Choosing moments to bound the energy of a C₁₂H₁₀ non-Kekulé diradical with two pentagons in the Hubbard model

The molecule is C₁₂H₁₀, with the SMILES [CH2]C(=C)C1=CC=C2C=CC([CH2])=C21. Its 12 carbons, numbered in that order, have one π orbital each, and the 13 bonds are 1–2–3, 4–5–…–11, 2–4, 4–12, 7–12 and 10–12. The Hamiltonian is H = −t Σ hᵢⱼ + U Σ nᵢ↑nᵢ↓, where hᵢⱼ = Σσ (c†ᵢσ cⱼσ + h.c.) hops along a bond. Here t = 1 and U = 2, so energies are in units of t.

E₀ is the lowest energy of this finite lattice model with 12 π electrons. Which of 12 families of constraints raise a lower bound on it most?

Bounds are rounded outwards (lower ones down, upper ones up), and in the table of candidates, shares between 1.5% and 2% are rounded down. Unless stated otherwise, gaps and percentages come from the printed numbers.

The Hückel levels are −2.468, −1.812, −1.422, −1, −0.506, −0.312, 0, 0.453, 1.188, 1.747, 1.914 and 2.217, so 12 free electrons close a shell below a gap of 0.312, at a total of −15.04. With the interaction, the best determinant found, with Sᶻ = 1, gives E₀ ≤ −9.2040, and a Lanczos vector of spin 1 over 853,776 determinants gives E₀ ≤ −9.8801. Their difference, 0.6761, serves as the correlation energy.

A ground state makes the matrix ⟨A†B⟩ positive semidefinite for A, B in any list of operators, and has ⟨A†(Σnᵢ − 12)⟩ = 0, so the least ⟨H⟩ under these conditions is a lower bound. The first list has 1, cᵢσ, nᵢ, nᵢ↑nᵢ↓, cᵢ↑cᵢ↓, the spins Sᵢ and their adjoints. Averaging over spin rotations and the symmetry (1↔3) leaves 413 unknown moments, and the bound is −14.6159. No state has the optimal moments found. They make atom 2 empty, single and double with probabilities p₀ = 0.000, p₁ = 1.000 and p₂ = 0.000, for which Cauchy–Schwarz limits √(⟨h₁₂⟩² + ⟨h₂₃⟩² + ⟨h₂₄⟩²) to √(8p₁)(√p₀ + √p₂) = 0.00, yet they have √(1.276² + 1.276² + 0.810²) = 1.98.

At atom 2 the equations of motion are
  [c₂↑, H] = −c₁↑ − c₃↑ − c₄↑ + 2n₂↓c₂↑,
  [n₂↓c₂↑, H] = 2n₂↓c₂↑ − (n₂↓c₁↑ − S⁻₂c₁↓ + c†₁↓c₂↑c₂↓) − (n₂↓c₃↑ − S⁻₂c₃↓ + c†₃↓c₂↑c₂↓) − (n₂↓c₄↑ − S⁻₂c₄↓ + c†₄↓c₂↑c₂↓).
They suggest some of these 12 candidates, each taken together with adjoints, spin-rotated images and i ↔ j:
- Hubbard operators: nᵢ↓cᵢ↑ on the 12 atoms
- spin-flip hops: c†ᵢ↑cⱼ↓ on the 13 bonds
- triplet pairs: cᵢ↑cⱼ↑ on the 13 bonds
- spin-dressed electrons: Sᶻᵢcⱼ↑ + S⁻ᵢcⱼ↓ on the 13 bonds
- charge-dressed electrons: nᵢcⱼ↑ on the 13 bonds
- pair-dressed holes: c†ⱼ↓cᵢ↑cᵢ↓ on the 13 bonds
- spin-3/2 operators: S⁺ᵢcⱼ↓ on the 13 bonds
- distant spin dressings: Sᶻᵢcₖ↑ + S⁻ᵢcₖ↓ on the 19 pairs i, k two bonds apart
- distant pairs: cᵢσ cₖσ′ on the 19 pairs i, k two bonds apart
- two-site density matrices: ρ ⪰ 0 on the 13 bonds
- three-site density matrices: ρ ⪰ 0 on the 19 connected triples
- stationarity conditions: ⟨[H, A†B]⟩ = 0, true of any eigenstate, for A and B of the form cᵢ↑ or nᵢ↓cᵢ↑

Each round tries every candidate left. The table gives the share of the remaining gap that it closes, and the best is kept. A row ends when its family is kept, and too large means over 3500 moments. Nothing tried in round 4 reaches 2%, so we stop there. Figures for sets whose bounds aren't printed use unrounded values.

candidate | round 1 | round 2 | round 3 | round 4
Hubbard operators | 81%
spin-flip hops | 0.4% | 0% | 4% | <0.1%
triplet pairs | 0% | 0% | 0% | 0%
spin-dressed electrons | 0% | 54%
charge-dressed electrons | 51% | 12% | 6% | too large
pair-dressed holes | 43% | 6% | 3% | too large
spin-3/2 operators | 0% | 0% | 7% | <0.1%
distant spin dressings | 0% | 38% | 44%
distant pairs | 1% | 0% | 8% | 0%
two-site density matrices | 30% | 0% | 1% | 0.2%
three-site density matrices | 59% | 17% | 19% | too large
stationarity conditions | 0% | <0.1% | 1.7% | 1%

round | added | moments | largest block | seconds for the kept set | E₀ ≥ | gap/correlation energy
1 | Hubbard operators | 580 | 22 | 0.4 | −10.8001 | 136%
2 | spin-dressed electrons | 1266 | 46 | 1.4 | −10.3058 | 63%
3 | distant spin dressings | 3011 | 81 | 12 | −10.1201 | 35%

The spin-dressed electrons work together with the Hubbard operators: they raise the bound by under 0.001 in round 1, but by 0.4943 in round 2. Once the Hubbard operators are in, the gain from three-site density matrices falls from 2.785 to 0.157. Leaving one family out of the final set multiplies its gap by 20 (Hubbard operators), 2.4 (spin-dressed electrons) and 1.77 (distant spin dressings).

Here are some uncertified moments of the optima found, beside the symmetry-averaged trial state's. Spin correlations are left out where the energy needn't fix them yet.

moment | round 1 | round 2 | round 3 | trial state
⟨n₁⟩ | 0.993 | 0.965 | 0.982 | 0.984
⟨n₂⟩ | 0.983 | 0.962 | 0.982 | 0.980
⟨n₄⟩ | 1.004 | 1.008 | 0.990 | 0.964
⟨n₅⟩ | 1.013 | 1.031 | 1.028 | 1.049
⟨n₆⟩ | 0.995 | 1.014 | 1.009 | 1.015
⟨n₁↑n₁↓⟩ | 0.069 | 0.076 | 0.090 | 0.094
⟨n₂↑n₂↓⟩ | 0.167 | 0.160 | 0.175 | 0.179
⟨n₄↑n₄↓⟩ | 0.145 | 0.170 | 0.166 | 0.164
⟨n₅↑n₅↓⟩ | 0.139 | 0.166 | 0.172 | 0.199
⟨n₆↑n₆↓⟩ | 0.127 | 0.156 | 0.160 | 0.178
⟨h₁₂⟩ | 1.208 | 1.165 | 1.156 | 1.156
⟨h₂₄⟩ | 0.800 | 0.837 | 0.851 | 0.842
⟨h₄₅⟩ | 1.048 | 1.005 | 0.960 | 0.828
⟨h₄,₁₂⟩ | 1.006 | 1.028 | 1.046 | 1.094
⟨h₅₆⟩ | 1.243 | 1.272 | 1.306 | 1.504
⟨S₁·S₂⟩ | – | −0.270 | −0.240 | −0.240
⟨S₂·S₄⟩ | – | −0.138 | −0.115 | −0.108
⟨S₄·S₅⟩ | – | −0.231 | −0.183 | −0.090
⟨S₄·S₁₂⟩ | – | −0.235 | −0.203 | −0.179

The mean occupations per one-electron orbital, each rounded on its own, are:

level | round 1 | round 2 | round 3 | trial state
−2.468 | 1.977 | 1.979 | 1.964 | 1.966
−1.812 | 1.960 | 1.950 | 1.952 | 1.948
−1.422 | 1.931 | 1.943 | 1.945 | 1.931
−1.000 | 1.868 | 1.896 | 1.902 | 1.884
−0.506 | 1.528 | 1.611 | 1.639 | 1.871
−0.312 | 1.354 | 1.317 | 1.247 | 1.046
0.000 | 0.967 | 0.900 | 0.977 | 1.000
0.453 | 0.265 | 0.172 | 0.151 | 0.130
1.188 | 0.066 | 0.080 | 0.080 | 0.084
1.747 | 0.035 | 0.055 | 0.052 | 0.053
1.914 | 0.027 | 0.053 | 0.050 | 0.047
2.217 | 0.022 | 0.043 | 0.042 | 0.040

With the multipliers checked in interval arithmetic, the families kept give −10.1201 ≤ E₀ ≤ −9.8801. For other values of U, here is the bracket with the first list and Hubbard operators, and the share of it that one more family closes.

U | 1 | 4 | 8 | 16
E₀ ≤ | −12.113 | −6.784 | −3.895 | −2.029
E₀ ≥ | −12.550 | −8.298 | −5.440 | −3.075
spin-flip hops | 0% | 0% | 0% | 0%
triplet pairs | 0% | 0% | 0% | 0%
spin-dressed electrons | 56% | 53% | 57% | 63%
charge-dressed electrons | 12% | 15% | 17% | 15%
pair-dressed holes | 7% | 6% | 4% | 2%
spin-3/2 operators | 0% | 0% | 0% | 0%
distant spin dressings | 47% | 29% | 20% | 11%
distant pairs | 0% | 0% | 0% | 0%
two-site density matrices | 0.4% | 0% | 0% | 0%
three-site density matrices | 24% | 18% | 22% | 28%
stationarity conditions | 0.1% | 0% | 0% | 0%